³⁴S in the s1/2–d3/2–f7/2 shell model with a surface delta force, spin 0

³⁴S is modelled as two protons and four neutrons outside an inert ²⁸Si core, in the finite basis of the orbits 1s1/2, 0d3/2 and 0f7/2 at ε = 0, 1.3 and 3.6 MeV. They interact only through the surface delta force −4πA δ(Ω₁₂), with all radial integrals set to 1 and A = 0.6 MeV for pairs of isospin 0 and 0.5 MeV for isospin 1. Bound E, the lowest of the 250 levels with spin I = 0 and either parity.

Bounds are rounded outwards (lower ones down, upper ones up). Gaps come from the printed numbers.

Some diagonal elements of the interaction V, in MeV:
d3/2–d3/2, J = 0…3: −1.00, −0.72, −0.20, −0.72
d3/2–f7/2, J = 2…5: −2.06, −0.69, −0.46, −0.87 (T = 0) and 0, −0.19, 0, −0.61 (T = 1)
f7/2–f7/2, J = 0…7: −2.00, −1.26, −0.48, −0.59, −0.23, −0.56, −0.12, −0.98
Between J = 0 pairs in s1/2, d3/2, f7/2, V ≈ [−0.50, −0.71, −1.00; −0.71, −1.00, −1.41; −1.00, −1.41, −2.00].

Average over all determinants of protons (s1/2)², neutrons (s1/2)² (d3/2)². Pair counts times means of the unrounded V, isospin 0 then 1, are 3·(−0.600) + 3·(−0.500) for s1/2–s1/2, 2·(−0.900) + 6·(−0.250) for s1/2–d3/2 and 1·(−0.333) for d3/2–d3/2. With Σε = 2.6, this centroid, taken without regard to spin, is −4.33.

H is the sum over 15 pairs of V + (ε₁ + ε₂)/5, whose lowest eigenvalues, with their (J, T), are at least −2.627 (0⁺, 1), −2.053 (1⁺, 0), −1.078 (2⁻, 0) and −0.821 (4⁻, 0). So E ≥ 15·(−2.627) ≥ −39.41. By Yang's bound one pair state holds at most 6·24/(2·28) = 18/7 pairs, so filling the multiplets gives E ≥ (54/7)·(−2.627) + (51/7)·(−2.053) ≥ −35.23.

Minimizing ⟨H⟩ over two-body density matrices that obey necessary conditions gives a lower bound. Coupled to good angular momentum, the matrix has 47 entries, with ⟨I²⟩ = 0 and ⟨T²⟩ ≥ 2. D, Q and G require ⟨O†O⟩ ≥ 0 for O = aa, a†a† and a†a, and T1 and T2 require ⟨O†O + OO†⟩ ≥ 0 for a†a†a† and a†a†a, in blocks labelled by the rank, parity and isospin of O. Where a row's optimum clearly violates a block not yet imposed, one is named. The last row gives up isospin averaging, to fix exactly Z = 2 valence protons.
conditions | blocks, largest size | E ≥ | gap | violated eigenvalue | time
D | 18, 4 | −27.70 | 556% | G(1⁺, 0): −1.9 | 30 ms
DQ | 36, 4 | −27.70 | 556% | G(1⁺, 0): −1.9 | 40 ms
DG | 42, 5 | −10.12 | 63% | T2(3/2⁺, 1/2): −0.14 | 80 ms
DQG | 60, 5 | −10.12 | 63% | T2(3/2⁺, 1/2): −0.14 | 90 ms
+T1 | 93, 13 | −10.12 | 63% | T2(3/2⁺, 1/2): −0.14 | 0.2 s
+T2 | 132, 38 | −8.53 | 18% | – | 0.6 s
+sharp Z | 144, 76 | −8.15 | 7.3% | – | 6 s
From above, diagonalization in the better parity sector (4,353 states, 0.1 s) gives −7.89. So −8.15 ≤ E ≤ −7.89 MeV, with the lower bound from the +sharp Z row, whose own certificate isn't printed. Gaps to that upper bound are shares of 3.56 MeV, the trial state's gain below the centroid.

In the trial state, the DQG certificate's squares make up its gap of 2.23 MeV (G 58%, D 42%). Of its 24 G blocks, these matter most. Listed, from unrounded values, are the lowest eigenvalue at the DQ optimum, the MeV lost if the block is dropped, its squares' value in the trial state, and the main transitions in its leading square (where that is well determined).
block | eigenvalue | loss | value | transitions
(1⁺, 0) | −1.88 | 3.3 | 0.13 | –
(3⁻, 0) | −0.59 | 0.64 | 0.14 | 56% f7/2→s1/2, 25% f7/2→d3/2, 12% s1/2→f7/2
(1⁺, 1) | −0.31 | 0.39 | 0.81 | 52% f7/2→f7/2, 19% d3/2→s1/2, 17% d3/2→d3/2
(2⁺, 0) | −1.28 | 0.38 | 0.10 | 70% d3/2→s1/2, 29% s1/2→d3/2
(3⁺, 0) | −0.89 | 0.26 | 0.06 | 99% f7/2→f7/2
(5⁻, 0) | −0.42 | 0.042 | 0.03 | 79% f7/2→d3/2, 21% d3/2→f7/2

The orbits' occupations (uncertified), and the number of pairs in the fullest J = 0 isotriplet:
optimum | s1/2 | d3/2 | f7/2 | pairs
DQ | 1.88 | 1.78 | 2.34 | 11.79
DQG | 2.24 | 2.52 | 1.23 | 2.13
+T1 | 2.22 | 2.49 | 1.30 | 2.12
+T2 | 2.75 | 2.46 | 0.79 | 2.29
diagonalization | 3.01 | 2.33 | 0.67 | 2.51

The lowest level of each of these spins, with the same H, has these two lower bounds and upper bound:
I | DQG | +T2, proton number fixed exactly | E ≤
0 | −10.12 | −8.15 | −7.89
2 | −9.88 | −7.91 | −6.41
4 | −9.18 | −7.18 | −4.02
6 | −8.03 | −5.79 | −2.86
8 | −6.33 | −3.70 | −0.94
10 | −4.00 | −0.89 | 0.78
These figures can't order I = 2 against I = 0. Above the I = 0 level, I = 4 lies at 0.71 to 4.13, I = 6 lies at 2.10 to 5.29 and I = 8 lies at 4.19 to 7.21 MeV, and I = 10 lies above it too.